# Squares that vanish on the high-spin state: the three half-filled orbitals of BeSe⁺ at 1.69 Å, taken as a quartet

BeSe⁺, with its nuclei 1.69 Å apart along z. We keep 3 electrons in 3 localized ROHF/def2-SVP orbitals of the quartet, and freeze the other 34. Half filled in the mean field: 1 = px(Se), 2 = py(Se), 3 = sp(Be).

H = Σ h_pq E_pq + ½ Σ (pq|rs) (E_pq E_rs − δ_qr E_ps), where E_pq = a†_p↑ a_q↑ + a†_p↓ a_q↓. It is defined by these rounded integrals, in millihartree, with h_pq = h_qp and (pq|rs) = (qp|rs) = (rs|pq). Any others are zero.
h11 = −1360, h22 = −1360, h33 = −966
(11|11) = 438, (11|22) = 389, (11|33) = 224, (22|22) = 438, (22|33) = 224, (33|33) = 424
(12|12) = 24, (13|13) = 4, (23|23) = 4

Proved bounds are rounded outwards. Means, estimates and other approximate numbers below are rounded one at a time, so a list of them can miss its exact total in the last digit, and one that shows as zero may just be small.

The determinant |↑↑↑⟩, with every spin up, is the only one with its spin, so it is an exact eigenstate. Its energy is E₀ = −1360 − 1360 − 966 + 389 + 224 + 224 − 24 − 4 − 4 = −2881. Is it the lowest state of 3 electrons, and by how much? The aim is to decide that by writing H − E₀ as a sum of squares |A|² = A†A with nothing left over.

Let E be the lowest energy. Diagonalizing in floating point puts it below E₀, so first prove that.

## A trial state

H is small enough to diagonalize numerically, so we use the ground state and its energy to choose a short trial state, allowing up to seven configurations and 26 determinants in all. For an upper bound, mix these configurations, where |2↑0⟩ means a†_1↑ a†_1↓ a†_2↑ acting on the vacuum, and so on:
φ1 = |2↑0⟩
φ2 = |0↑2⟩
The determinant |2↑0⟩ has the energy −2·1360 − 1360 + 438 + 2·389 − 24 = −2888. By the Slater–Condon rules, the lower triangle of ⟨φi|H + 2888|φj⟩ is
φ1: 0
φ2: 4, 464
Take ψ = 100 φ1 − φ2. Then ⟨ψ|H + 2888|ψ⟩ = −336 and ⟨ψ|ψ⟩ = 10001, so E ≤ −2888 − 336/10001 ≤ −2888.0.

That is at least 7 below E₀, so the high-spin state isn't the ground state, and something must be left over. The same squares will then bound how much lower the other spins can be.

## Which squares can appear

The squares must add up to zero in this state, so each A must annihilate it. Write E12 for E_pq with p = 1 and q = 2, n1 = E11 and T12 = E12 + E21. The state has no singlet pair to remove and no room to add one, so P_pp = a_p↓ a_p↑ and P_pq = a_q↓ a_p↑ + a_p↓ a_q↑ annihilate it, and so do their adjoints. No electron can move either, so E_pq − δ_pq annihilates it too. Operators that remove a triplet pair don't, so the repulsion of triplet pairs has to be disposed of in some other way. Between the pairs pq and rs it is (pr|qs) − (ps|qr), with the lower triangle
12: 365
13: 0, 220
23: 0, 0, 220

## Cancelling the triplet repulsion

Each electron has two partners, so for any symmetric matrix λ we may subtract λ(1) + λ(2) from the repulsion of every pair if we add 2 λ to h. With three orbitals, λ has just as many elements as the triplet matrix, and cancels it exactly. The diagonal needs λ_pp + λ_qq = (pp|qq) − (pq|pq), and the rest λ_pq = (pq|rr) − (pr|rq), where r is the third orbital:
λ11 = 182.5, λ22 = 182.5, λ33 = 37.5

What remains is H − E₀ = Σ M_xy P_x†P_y + f. Between the pairs pq and rs, M is half of (pr|qs) + (ps|qr) for the shifted repulsion:
P11: 73
P22: 24, 73
P33: 4, 4, 349
P12: 0, 0, 0, 24
P13: 0, 0, 0, 0, 4
P23: 0, 0, 0, 0, 0, 4
The one-electron part f vanishes in the high-spin state. With its highest level taken as zero, it is
f = 208 − 104 n1 − 104 n2

## Paying for the one-electron part

Let N_s = Σ |P_pp|² + ½ Σ_{p<q} |P_pq|² count the singlet pairs. It equals (3.75 − S(S + 1))/2 for total spin S, and so does the same sum for the adjoints. Call the margin of a matrix the largest γ for which its quadratic form is still a sum of squares after subtracting γ N_s. It is the lowest eigenvalue between normalized pairs, which we round down and check exactly. M has the margin 8, but f favours pairing the electrons in its lowest eigenvectors, and has to be paid for first.

The squares of the adjoints supply one-electron terms. For different p, q and r,
P_pp P_pp† − P_pp† P_pp = 1 − n_p
P_pq P_pq† − P_pq† P_pq = 2 − n_p − n_q
P_pq P_pp† − P_pp† P_pq = −E_pq
P_rq P_rp† − P_rp† P_rq = −E_pq
So look for a symmetric Q with Σ Q_xy (P_y P_x† − P_x† P_y) = f, up to a multiple of the fixed number of electrons. Then what remains is Σ Q_xy P_y P_x† + Σ (M − Q)_xy P_x†P_y. The simplest solution pays for each level with its own P_pp, and for each hop with the P_pp of the lower of its two orbitals:
Q(P11, P11) = 104, Q(P22, P22) = 104
Q has the margin 0 and M − Q has −55, so H − E₀ ≥ −55 N_s.

There are more unknowns than equations, so the other pairs can share the load. A numerical search for the largest total margin reaches about −4.7 (computed, not proved), and its rounded Q is
Q(P11, P11) = 78, Q(P22, P22) = 78, Q(P12, P12) = 26, Q(P11, P22) = 24
Q has the margin 0 and M − Q has −5.1, so H − E₀ ≥ −5.1 N_s.

## Result

So it is proved that the ground state of this Hamiltonian lies between 7 and 7.7 below the high-spin state, and that each spin obeys the bound in the table.
The last column comes from diagonalizing in floating point, and isn't part of the proof.

| S | N_s | lower bound on its energy minus E₀ | computed |
| --- | --- | --- | --- |
| 1/2 | 1.5 | −7.65 | −7.0 |

# The same method for the three half-filled orbitals of BeSe⁺ at 2.55 Å, taken as a quartet

BeSe⁺, with its nuclei 2.55 Å apart along z. We keep 3 electrons in 3 localized ROHF/def2-SVP orbitals of the quartet, and freeze the other 34. Half filled in the mean field: 1 = px(Se), 2 = py(Se), 3 = s(Be).

H = Σ h_pq E_pq + ½ Σ (pq|rs) (E_pq E_rs − δ_qr E_ps), where E_pq = a†_p↑ a_q↑ + a†_p↓ a_q↓. It is defined by these rounded integrals, in millihartree, with h_pq = h_qp and (pq|rs) = (qp|rs) = (rs|pq). Any others are zero.
h11 = −1238, h22 = −1238, h33 = −906
(11|11) = 440, (11|22) = 390, (11|33) = 182, (22|22) = 440, (22|33) = 182, (33|33) = 384
(12|12) = 25, (13|13) = 2, (23|23) = 2

The determinant |↑↑↑⟩, with every spin up, is the only one with its spin, so it is an exact eigenstate. Its energy is E₀ = −1238 − 1238 − 906 + 390 + 182 + 182 − 25 − 2 − 2 = −2657. Is it the lowest state of 3 electrons, and by how much? The aim is to decide that by writing H − E₀ as a sum of squares |A|² = A†A with nothing left over.

Diagonalizing in floating point finds no lower state, so try to prove that there is none.

## Which squares can appear

The state has no singlet pair to remove and no room to add one, so P_pp = a_p↓ a_p↑ and P_pq = a_q↓ a_p↑ + a_p↓ a_q↑ annihilate it, and so do their adjoints. Operators that remove a triplet pair don't, so the repulsion of triplet pairs has to be disposed of in some other way. Between the pairs pq and rs it is (pr|qs) − (ps|qr), with the lower triangle
12: 365
13: 0, 180
23: 0, 0, 180

## Cancelling the triplet repulsion

Each electron has two partners, so for any symmetric matrix λ we may subtract λ(1) + λ(2) from the repulsion of every pair if we add 2 λ to h. The diagonal needs λ_pp + λ_qq = (pp|qq) − (pq|pq), and the rest λ_pq = (pq|rr) − (pr|rq), where r is the third orbital:
λ11 = 182.5, λ22 = 182.5, λ33 = −2.5

What remains is H − E₀ = Σ M_xy P_x†P_y + f. Between the pairs pq and rs, M is half of (pr|qs) + (ps|qr) for the shifted repulsion:
P11: 75
P22: 25, 75
P33: 2, 2, 389
P12: 0, 0, 0, 25
P13: 0, 0, 0, 0, 2
P23: 0, 0, 0, 0, 0, 2
The one-electron part f vanishes in the high-spin state. With its highest level taken as zero, it is
f = 38 − 38 n3

## Paying for the one-electron part

Let N_s = Σ |P_pp|² + ½ Σ_{p<q} |P_pq|² count the singlet pairs. It equals (3.75 − S(S + 1))/2 for total spin S, and so does the same sum for the adjoints. M has the margin 4, but f favours pairing the electrons in its lowest eigenvectors, and has to be paid for first.

The simplest solution pays for each level with its own P_pp, and for each hop with the P_pp of the lower of its two orbitals:
Q(P33, P33) = 38
Q has the margin 0 and M − Q has 4, so H − E₀ ≥ 4 N_s.

A numerical search for the largest total margin reaches about 4.0 (computed, not proved), and its rounded Q gains nothing over the simplest solution, so we keep the simplest one.

## Result

So it is proved that the multiplet with S = 3/2 is the only ground state of this Hamiltonian, as Hund's first rule would suggest, with the energy −2657 exactly, and that every other spin lies above it by at least the amount in the table. Only these orbitals take part, and they were optimized for one spin, so this doesn't settle the molecule's own spin.
The last column comes from diagonalizing in floating point, and isn't part of the proof.

| S | N_s | lower bound on its energy minus E₀ | computed |
| --- | --- | --- | --- |
| 1/2 | 1.5 | 6 | 6.0 |

# The same method for the three half-filled orbitals of BeSe⁺ at 4.20 Å, taken as a quartet

BeSe⁺, with its nuclei 4.20 Å apart along z. We keep 3 electrons in 3 localized ROHF/def2-SVP orbitals of the quartet, and freeze the other 34. Half filled in the mean field: 1 = px(Se), 2 = py(Se), 3 = s(Be).

H = Σ h_pq E_pq + ½ Σ (pq|rs) (E_pq E_rs − δ_qr E_ps), where E_pq = a†_p↑ a_q↑ + a†_p↓ a_q↓. It is defined by these rounded integrals, in millihartree, with h_pq = h_qp and (pq|rs) = (qp|rs) = (rs|pq). Any others are zero.
h11 = −1071, h22 = −1071, h33 = −885
(11|11) = 436, (11|22) = 386, (11|33) = 130, (22|22) = 436, (22|33) = 130, (33|33) = 371
(12|12) = 25, (13|13) = 1, (23|23) = 1

The determinant |↑↑↑⟩, with every spin up, is the only one with its spin, so it is an exact eigenstate. Its energy is E₀ = −1071 − 1071 − 885 + 386 + 130 + 130 − 25 − 1 − 1 = −2408. Is it the lowest state of 3 electrons, and by how much? The aim is to decide that by writing H − E₀ as a sum of squares |A|² = A†A with nothing left over.

Diagonalizing in floating point finds no lower state, so try to prove that there is none.

## Which squares can appear

The state has no singlet pair to remove and no room to add one, so P_pp = a_p↓ a_p↑ and P_pq = a_q↓ a_p↑ + a_p↓ a_q↑ annihilate it, and so do their adjoints. Operators that remove a triplet pair don't, so the repulsion of triplet pairs has to be disposed of in some other way. Between the pairs pq and rs it is (pr|qs) − (ps|qr), with the lower triangle
12: 361
13: 0, 129
23: 0, 0, 129

## Cancelling the triplet repulsion

Each electron has two partners, so for any symmetric matrix λ we may subtract λ(1) + λ(2) from the repulsion of every pair if we add 2 λ to h. The diagonal needs λ_pp + λ_qq = (pp|qq) − (pq|pq), and the rest λ_pq = (pq|rr) − (pr|rq), where r is the third orbital:
λ11 = 180.5, λ22 = 180.5, λ33 = −51.5

What remains is H − E₀ = Σ M_xy P_x†P_y + f. Between the pairs pq and rs, M is half of (pr|qs) + (ps|qr) for the shifted repulsion:
P11: 75
P22: 25, 75
P33: 1, 1, 474
P12: 0, 0, 0, 25
P13: 0, 0, 0, 0, 1
P23: 0, 0, 0, 0, 0, 1
The one-electron part f vanishes in the high-spin state. With its highest level taken as zero, it is
f = 278 − 278 n3

## Paying for the one-electron part

Let N_s = Σ |P_pp|² + ½ Σ_{p<q} |P_pq|² count the singlet pairs. It equals (3.75 − S(S + 1))/2 for total spin S, and so does the same sum for the adjoints. M has the margin 2, but f favours pairing the electrons in its lowest eigenvectors, and has to be paid for first.

The simplest solution pays for each level with its own P_pp, and for each hop with the P_pp of the lower of its two orbitals:
Q(P33, P33) = 278
Q has the margin 0 and M − Q has 2, so H − E₀ ≥ 2 N_s.

A numerical search for the largest total margin reaches about 2.0 (computed, not proved), and its rounded Q gains nothing over the simplest solution, so we keep the simplest one.

## Result

So it is proved that the multiplet with S = 3/2 is the only ground state of this Hamiltonian, as Hund's first rule would suggest, with the energy −2408 exactly, and that every other spin lies above it by at least the amount in the table. Only these orbitals take part, and they were optimized for one spin, so this doesn't settle the molecule's own spin.
The last column comes from diagonalizing in floating point, and isn't part of the proof.

| S | N_s | lower bound on its energy minus E₀ | computed |
| --- | --- | --- | --- |
| 1/2 | 1.5 | 3 | 3.0 |

# The same method for the three half-filled orbitals of H₇²⁺ as a pentagonal bipyramid with edges of 0.85 Å, taken as a quartet

H₇²⁺, as a pentagonal bipyramid (apexes last) with edges of 0.85 Å. We keep 3 electrons in 3 localized ROHF/cc-pVDZ orbitals of the quartet, and freeze the other 2. Half filled in the mean field: 1 = s(H1) − s(H3) − s(H4), 2 = s(H2) + s(H3) − s(H4) − s(H5), 3 = σ*(H6–H7).

H = Σ h_pq E_pq + ½ Σ (pq|rs) (E_pq E_rs − δ_qr E_ps), where E_pq = a†_p↑ a_q↑ + a†_p↓ a_q↓. It is defined by these rounded integrals, in millihartree, with h_pq = h_qp and (pq|rs) = (qp|rs) = (rs|pq). Any others are zero.
h11 = −2373, h22 = −2373, h33 = −2114
(11|11) = 588, (11|22) = 508, (11|33) = 493, (22|22) = 588, (22|33) = 493, (33|33) = 574
(12|12) = 40, (13|13) = 24, (23|23) = 24

The determinant |↑↑↑⟩, with every spin up, is the only one with its spin, so it is an exact eigenstate. Its energy is E₀ = −2373 − 2373 − 2114 + 508 + 493 + 493 − 40 − 24 − 24 = −5454. Is it the lowest state of 3 electrons, and by how much? The aim is to decide that by writing H − E₀ as a sum of squares |A|² = A†A with nothing left over.

Let E be the lowest energy. Diagonalizing in floating point puts it below E₀, so first prove that.

## A trial state

H is small enough to diagonalize numerically, so we use the ground state and its energy to choose a short trial state, allowing up to seven configurations and 26 determinants in all. For an upper bound, mix these configurations, where |2↑0⟩ means a†_1↑ a†_1↓ a†_2↑ acting on the vacuum, and so on:
φ1 = |2↑0⟩
φ2 = |0↑2⟩
The determinant |2↑0⟩ has the energy −2·2373 − 2373 + 588 + 2·508 − 40 = −5555. By the Slater–Condon rules, the lower triangle of ⟨φi|H + 5555|φj⟩ is
φ1: 0
φ2: 24, 490
Take ψ = 20 φ1 − φ2. Then ⟨ψ|H + 5555|ψ⟩ = −470 and ⟨ψ|ψ⟩ = 401, so E ≤ −5555 − 470/401 ≤ −5556.1.

That is at least 102.1 below E₀, so the high-spin state isn't the ground state, and something must be left over.

## Which squares can appear

The state has no singlet pair to remove and no room to add one, so P_pp = a_p↓ a_p↑ and P_pq = a_q↓ a_p↑ + a_p↓ a_q↑ annihilate it, and so do their adjoints. Operators that remove a triplet pair don't, so the repulsion of triplet pairs has to be disposed of in some other way. Between the pairs pq and rs it is (pr|qs) − (ps|qr), with the lower triangle
12: 468
13: 0, 469
23: 0, 0, 469

## Cancelling the triplet repulsion

Each electron has two partners, so for any symmetric matrix λ we may subtract λ(1) + λ(2) from the repulsion of every pair if we add 2 λ to h. The diagonal needs λ_pp + λ_qq = (pp|qq) − (pq|pq), and the rest λ_pq = (pq|rr) − (pr|rq), where r is the third orbital:
λ11 = 234, λ22 = 234, λ33 = 235

What remains is H − E₀ = Σ M_xy P_x†P_y + f. Between the pairs pq and rs, M is half of (pr|qs) + (ps|qr) for the shifted repulsion:
P11: 120
P22: 40, 120
P33: 24, 24, 104
P12: 0, 0, 0, 40
P13: 0, 0, 0, 0, 24
P23: 0, 0, 0, 0, 0, 24
The one-electron part f vanishes in the high-spin state. With its highest level taken as zero, it is
f = 522 − 261 n1 − 261 n2

## Paying for the one-electron part

Let N_s = Σ |P_pp|² + ½ Σ_{p<q} |P_pq|² count the singlet pairs. It equals (3.75 − S(S + 1))/2 for total spin S, and so does the same sum for the adjoints. M has the margin 48, but f favours pairing the electrons in its lowest eigenvectors, and has to be paid for first.

The simplest solution pays for each level with its own P_pp, and for each hop with the P_pp of the lower of its two orbitals:
Q(P11, P11) = 261, Q(P22, P22) = 261
Q has the margin 0 and M − Q has −181, so H − E₀ ≥ −181 N_s.

A numerical search for the largest total margin reaches about −68.7 (computed, not proved), and its rounded Q is
Q(P11, P11) = 188, Q(P22, P22) = 188, Q(P33, P33) = 1, Q(P12, P12) = 74, Q(P11, P22) = 39, Q(P11, P33) = 9, Q(P22, P33) = 9
Q has the margin 0 and M − Q has −69.7, so H − E₀ ≥ −69.7 N_s.

## Result

So it is proved that the ground state of this Hamiltonian lies between 102.1 and 104.6 below the high-spin state, and that each spin obeys the bound in the table.
The last column comes from diagonalizing in floating point, and isn't part of the proof.

| S | N_s | lower bound on its energy minus E₀ | computed |
| --- | --- | --- | --- |
| 1/2 | 1.5 | −104.55 | −102.2 |

# The same method for the three half-filled orbitals of H₇²⁺ as a pentagonal bipyramid with edges of 1.30 Å, taken as a quartet

H₇²⁺, as a pentagonal bipyramid (apexes last) with edges of 1.30 Å. We keep 3 electrons in 3 localized ROHF/cc-pVDZ orbitals of the quartet, and freeze the other 2. Half filled in the mean field: 1 = s(H1) + s(H2) − s(H4), 2 = s(H1) − s(H3) + s(H5), 3 = σ*(H6–H7).

H = Σ h_pq E_pq + ½ Σ (pq|rs) (E_pq E_rs − δ_qr E_ps), where E_pq = a†_p↑ a_q↑ + a†_p↓ a_q↓. It is defined by these rounded integrals, in millihartree, with h_pq = h_qp and (pq|rs) = (qp|rs) = (rs|pq). Any others are zero.
h11 = −1853, h22 = −1853, h33 = −1721
(11|11) = 447, (11|22) = 377, (11|33) = 372, (22|22) = 447, (22|33) = 372, (33|33) = 492
(12|12) = 35, (13|13) = 13, (23|23) = 13

The determinant |↑↑↑⟩, with every spin up, is the only one with its spin, so it is an exact eigenstate. Its energy is E₀ = −1853 − 1853 − 1721 + 377 + 372 + 372 − 35 − 13 − 13 = −4367. Is it the lowest state of 3 electrons, and by how much? The aim is to decide that by writing H − E₀ as a sum of squares |A|² = A†A with nothing left over.

Let E be the lowest energy. Diagonalizing in floating point puts it below E₀, so first prove that.

## A trial state

H is small enough to diagonalize numerically, so we use the ground state and its energy to choose a short trial state, allowing up to seven configurations and 26 determinants in all. For an upper bound, mix these configurations, where |2↑0⟩ means a†_1↑ a†_1↓ a†_2↑ acting on the vacuum, and so on:
φ1 = |2↑0⟩
φ2 = |0↑2⟩
The determinant |2↑0⟩ has the energy −2·1853 − 1853 + 447 + 2·377 − 35 = −4393. By the Slater–Condon rules, the lower triangle of ⟨φi|H + 4393|φj⟩ is
φ1: 0
φ2: 13, 321
Take ψ = 20 φ1 − φ2. Then ⟨ψ|H + 4393|ψ⟩ = −199 and ⟨ψ|ψ⟩ = 401, so E ≤ −4393 − 199/401 ≤ −4393.4.

That is at least 26.4 below E₀, so the high-spin state isn't the ground state, and something must be left over.

## Which squares can appear

The state has no singlet pair to remove and no room to add one, so P_pp = a_p↓ a_p↑ and P_pq = a_q↓ a_p↑ + a_p↓ a_q↑ annihilate it, and so do their adjoints. Operators that remove a triplet pair don't, so the repulsion of triplet pairs has to be disposed of in some other way. Between the pairs pq and rs it is (pr|qs) − (ps|qr), with the lower triangle
12: 342
13: 0, 359
23: 0, 0, 359

## Cancelling the triplet repulsion

Each electron has two partners, so for any symmetric matrix λ we may subtract λ(1) + λ(2) from the repulsion of every pair if we add 2 λ to h. The diagonal needs λ_pp + λ_qq = (pp|qq) − (pq|pq), and the rest λ_pq = (pq|rr) − (pr|rq), where r is the third orbital:
λ11 = 171, λ22 = 171, λ33 = 188

What remains is H − E₀ = Σ M_xy P_x†P_y + f. Between the pairs pq and rs, M is half of (pr|qs) + (ps|qr) for the shifted repulsion:
P11: 105
P22: 35, 105
P33: 13, 13, 116
P12: 0, 0, 0, 35
P13: 0, 0, 0, 0, 13
P23: 0, 0, 0, 0, 0, 13
The one-electron part f vanishes in the high-spin state. With its highest level taken as zero, it is
f = 332 − 166 n1 − 166 n2

## Paying for the one-electron part

Let N_s = Σ |P_pp|² + ½ Σ_{p<q} |P_pq|² count the singlet pairs. It equals (3.75 − S(S + 1))/2 for total spin S, and so does the same sum for the adjoints. M has the margin 26, but f favours pairing the electrons in its lowest eigenvectors, and has to be paid for first.

The simplest solution pays for each level with its own P_pp, and for each hop with the P_pp of the lower of its two orbitals:
Q(P11, P11) = 166, Q(P22, P22) = 166
Q has the margin 0 and M − Q has −96, so H − E₀ ≥ −96 N_s.

A numerical search for the largest total margin reaches about −17.9 (computed, not proved), and its rounded Q is
Q(P11, P11) = 122, Q(P22, P22) = 122, Q(P12, P12) = 44, Q(P11, P22) = 34, Q(P11, P33) = 5, Q(P22, P33) = 5
Q has the margin −0.4 and M − Q has −18, so H − E₀ ≥ −18.4 N_s.

## Result

So it is proved that the ground state of this Hamiltonian lies between 26.4 and 27.6 below the high-spin state, and that each spin obeys the bound in the table.
The last column comes from diagonalizing in floating point, and isn't part of the proof.

| S | N_s | lower bound on its energy minus E₀ | computed |
| --- | --- | --- | --- |
| 1/2 | 1.5 | −27.6 | −26.5 |

# The same method for the three half-filled orbitals of H₇²⁺ as a pentagonal bipyramid with edges of 2.40 Å, taken as a quartet

H₇²⁺, as a pentagonal bipyramid (apexes last) with edges of 2.40 Å. We keep 3 electrons in 3 localized ROHF/cc-pVDZ orbitals of the quartet, and freeze the other 2. Half filled in the mean field: 1 = s(H1) − s(H3) + s(H5), 2 = s(H1) + s(H2) − s(H4), 3 = σ*(H6–H7).

H = Σ h_pq E_pq + ½ Σ (pq|rs) (E_pq E_rs − δ_qr E_ps), where E_pq = a†_p↑ a_q↑ + a†_p↓ a_q↓. It is defined by these rounded integrals, in millihartree, with h_pq = h_qp and (pq|rs) = (qp|rs) = (rs|pq). Any others are zero.
h11 = −1235, h22 = −1235, h33 = −1247
(11|11) = 296, (11|22) = 228, (11|33) = 218, (22|22) = 296, (22|33) = 218, (33|33) = 412
(12|12) = 34, (13|13) = 2, (23|23) = 2

The determinant |↑↑↑⟩, with every spin up, is the only one with its spin, so it is an exact eigenstate. Its energy is E₀ = −1235 − 1235 − 1247 + 228 + 218 + 218 − 34 − 2 − 2 = −3091. Is it the lowest state of 3 electrons, and by how much? The aim is to decide that by writing H − E₀ as a sum of squares |A|² = A†A with nothing left over.

Diagonalizing in floating point finds no lower state, so try to prove that there is none.

## Which squares can appear

The state has no singlet pair to remove and no room to add one, so P_pp = a_p↓ a_p↑ and P_pq = a_q↓ a_p↑ + a_p↓ a_q↑ annihilate it, and so do their adjoints. Operators that remove a triplet pair don't, so the repulsion of triplet pairs has to be disposed of in some other way. Between the pairs pq and rs it is (pr|qs) − (ps|qr), with the lower triangle
12: 194
13: 0, 216
23: 0, 0, 216

## Cancelling the triplet repulsion

Each electron has two partners, so for any symmetric matrix λ we may subtract λ(1) + λ(2) from the repulsion of every pair if we add 2 λ to h. The diagonal needs λ_pp + λ_qq = (pp|qq) − (pq|pq), and the rest λ_pq = (pq|rr) − (pr|rq), where r is the third orbital:
λ11 = 97, λ22 = 97, λ33 = 119

What remains is H − E₀ = Σ M_xy P_x†P_y + f. Between the pairs pq and rs, M is half of (pr|qs) + (ps|qr) for the shifted repulsion:
P11: 102
P22: 34, 102
P33: 2, 2, 174
P12: 0, 0, 0, 34
P13: 0, 0, 0, 0, 2
P23: 0, 0, 0, 0, 0, 2
The one-electron part f vanishes in the high-spin state. With its highest level taken as zero, it is
f = 64 − 32 n1 − 32 n2

## Paying for the one-electron part

Let N_s = Σ |P_pp|² + ½ Σ_{p<q} |P_pq|² count the singlet pairs. It equals (3.75 − S(S + 1))/2 for total spin S, and so does the same sum for the adjoints. M has the margin 4, but f favours pairing the electrons in its lowest eigenvectors, and has to be paid for first.

The simplest solution pays for each level with its own P_pp, and for each hop with the P_pp of the lower of its two orbitals:
Q(P11, P11) = 32, Q(P22, P22) = 32
Q has the margin 0 and M − Q has 4, so H − E₀ ≥ 4 N_s.

A numerical search for the largest total margin reaches about 4.0 (computed, not proved), and its rounded Q gains nothing over the simplest solution, so we keep the simplest one.

## Result

So it is proved that the multiplet with S = 3/2 is the only ground state of this Hamiltonian, as Hund's first rule would suggest, with the energy −3091 exactly, and that every other spin lies above it by at least the amount in the table. Only these orbitals take part, and they were optimized for one spin, so this doesn't settle the molecule's own spin.
The last column comes from diagonalizing in floating point, and isn't part of the proof.

| S | N_s | lower bound on its energy minus E₀ | computed |
| --- | --- | --- | --- |
| 1/2 | 1.5 | 6 | 6.0 |